Is there a complete gap above band 4 of a square lattice with plane group p4gm?

An atom in the infinite continuum has H = −∇² + V with

V = 8 (sin 2x sin y − sin x sin 2y) + 6 (cos 4x + cos 4y).

Lengths are in units of a/2π and energies of (2πħ/a)²/2m, for a square of side a. Reciprocal vectors G = (h, j) have integer entries, and |G|² = h² + j². Bound Δ = min E₅(k) − max E₄(k), over the whole Brillouin zone of the primitive cell.

Bounds are rounded outwards (lower ones down, upper ones up), and squared distances are rounded up. Percentages and bounds on Δ come from the printed numbers, unless marked “before rounding” or “by slope”.

Term by term V ≥ −(8×2 + 6×2) = −28, and subdividing the cell proves V ≥ v = −23.6. Treated as separate oscillators (uncertified), the wells give Δ ≈ 9.3.

well at (in units of π) | per primitive cell | V | curvatures κ | quanta √(2κ) | lowest level
(0.74, 0.26) | 4 | −23.6 | 122, 126 | 15.6, 15.9 | −7.9
(0.27, 0.23) | 8 | −12.3 | 76.7, 113 | 12.4, 15.0 | 1.4
(0.22, 0.78) | 4 | −1.2 | 61.4, 69.4 | 11.1, 11.8 | 10.3

Symmetry and time reversal leave 1/8 of the zone, a triangle with corners Γ = (0, 0), X = (1/2, 0) and M = (1/2, 1/2), where |k|² ≤ 1/2. Plane waves up to a cutoff give upper bounds. On the rest H(k) ≥ d(G) = (|G| − |k|max)² − 23.6. If every d exceeds −1.9, subtracting Σ V|G⟩⟨G|V/(d + 1.9) over them (Schur) gives a lower matrix, whose levels below −1.9 are lower bounds at every k. Where a coarse search puts the edges, the two matrices give:

G² up to | waves | least d | E₄ at M | E₅ at Γ
2 | 9 | (√4 − 0.707)² − 23.6 ≈ −21.9 | ≤ 0.51, no lower bound | ≤ 1.01, no lower bound
5 | 21 | (√8 − 0.707)² − 23.6 ≈ −19.1 | ≤ −2.65, no lower bound | ≤ 0.73, no lower bound
13 | 45 | (√16 − 0.707)² − 23.6 ≈ −12.8 | ≤ −6.91, no lower bound | ≤ −0.86, no lower bound
29 | 97 | (√32 − 0.707)² − 23.6 ≈ 0.9 | [−11.46, −9.25] | [−4.54, −1.97]
53 | 177 | (√58 − 0.707)² − 23.6 ≈ 24.1 | [−9.796, −9.713] | [−2.114, −2.096]
90 | 293 | (√97 − 0.707)² − 23.6 ≈ 60.0 | [−9.7633, −9.7610] | [−2.10546, −2.10501]

With 293 waves, the symmetry points and corners show that Δ ≤ −2.1 + 9.77 = 7.67:

k | levels for V = 0 | lower bands, roughly | E₄ | E₅
Γ | 0, 1 (×4) | −9.8, −9.8, −9.8 | [−9.77, −9.76] | [−2.11, −2.10]
X | 1/4 (×2), 5/4 (×4) | −9.8, −9.8, −9.8 | [−9.77, −9.76] | [−2.01, −2.00]
M | 1/2 (×4), 5/2 (×8) | −9.8, −9.8, −9.8 | [−9.77, −9.76] | [−2.00, −1.99]

In between, use that H(k) − |k|² is affine in k. Cut the domain into six cells and freeze the four lowest states of each centre. Their top Ritz value is at least E₄ and convex in k, so the corners prove E₄ ≤ −9.72:

corners | top Ritz value there
Γ, (1/4, 0), (1/4, 1/4) | −9.72, −9.74, −9.72
(1/4, 0), X, (1/4, 1/4) | −9.74, −9.72, −9.72
(1/4, 1/4), (3/8, 1/8), (1/2, 1/4) | −9.74, −9.75, −9.74
(1/4, 1/4), (1/2, 1/4), (3/8, 3/8) | −9.74, −9.74, −9.75
(3/8, 1/8), X, (1/2, 1/4) | −9.75, −9.74, −9.74
(3/8, 3/8), (1/2, 1/4), M | −9.75, −9.74, −9.74

For E₅, cut the domain afresh, and in each cell add to the lower matrix a large multiple of the projector on the centre's four lowest states. That has rank four, so the least eigenvalue μ is still at most E₅. For any point c, μ − |k − c|² is concave in k, so its least value at the corners bounds the whole cell. With rounded entries this gives E₅ ≥ −2.12:

corners | μ there | c | squared distance to c | least difference
Γ, (1/8, 0), (1/16, 1/16) | −2.11, −2.10, −2.11 | (0.03, 0.03) | 0.01, 0.01, 0.01 | −2.12
(1/16, 1/16), (1/8, 0), (1/8, 1/8) | −2.11, −2.10, −2.10 | (1/16, 1/16) | 0, 0.01, 0.01 | −2.11
(1/8, 0), (1/4, 0), (1/8, 1/8) | −2.10, −2.09, −2.10 | (0.15, 0.06) | 0.01, 0.02, 0.01 | −2.11
(1/8, 1/8), (1/4, 0), (1/4, 1/4) | −2.10, −2.09, −2.06 | (0.17, 0.08) | 0.01, 0.02, 0.04 | −2.11
(1/4, 0), X, (1/4, 1/4) | −2.09, −2.01, −2.07 | (0.25, 0.08) | 0.01, 0.07, 0.03 | −2.10
(1/4, 1/4), X, M | −2.07, −2.02, −2.01 | (0.39, 0.24) | 0.02, 0.07, 0.08 | −2.09

Conversely, E₄ ≥ −9.7632 at Γ and E₅ ≤ −2.10501 there too, so Δ ≤ 7.65819. The slack is the distance to that, as a share of its size. Now bisect the worst cell repeatedly, each half keeping its parent's bound if that is better. Here the corner values and distances aren't rounded. For comparison, the last column uses only that √(E + 23.6) has slope at most 1 in k, with at least as many cells.

cells | max E₄ ≤ | min E₅ ≥ | Δ ≥ | slack | time | Δ ≥, by slope
1 + 1 | −9.61 | −2.21 | 7.40 | 3.4% | 59 ms | 1.47
6 + 6 | −9.725 | −2.108 | 7.617 | 0.54% | 0.5 s | 4.61
24 + 24 | −9.752 | −2.106 | 7.646 | 0.16% | 1.8 s | 6.16
100 + 24 | −9.7590 | −2.1055 | 7.6535 | 0.061% | 2.8 s | 6.94
400 + 24 | −9.7606 | −2.1055 | 7.6551 | 0.040% | 8.4 s | 7.33

So 7.6551 ≤ Δ ≤ 7.65819, and the gap is complete. Before rounding, the cutoff's uncertainty in the two levels behind the upper bound makes up 76% of this interval. Discarding the cells whose bounds rule them out puts the minimum within 0.063 of Γ, up to symmetry. The oscillator estimate is about 1.2 times the gap.

The same proof at other depths gives:

V scaled by | max E₄ | min E₅ | Δ
0.25 | [−0.07, −0.05] | [0.78, 0.79] | [0.83, 0.86]
0.5 | [−2.70, −2.68] | [0.15, 0.16] | [2.83, 2.86]
0.75 | [−6.03, −6.01] | [−0.83, −0.82] | [5.18, 5.21]
1 | [−9.7632, −9.7606] | [−2.1055, −2.10501] | [7.6551, 7.65819]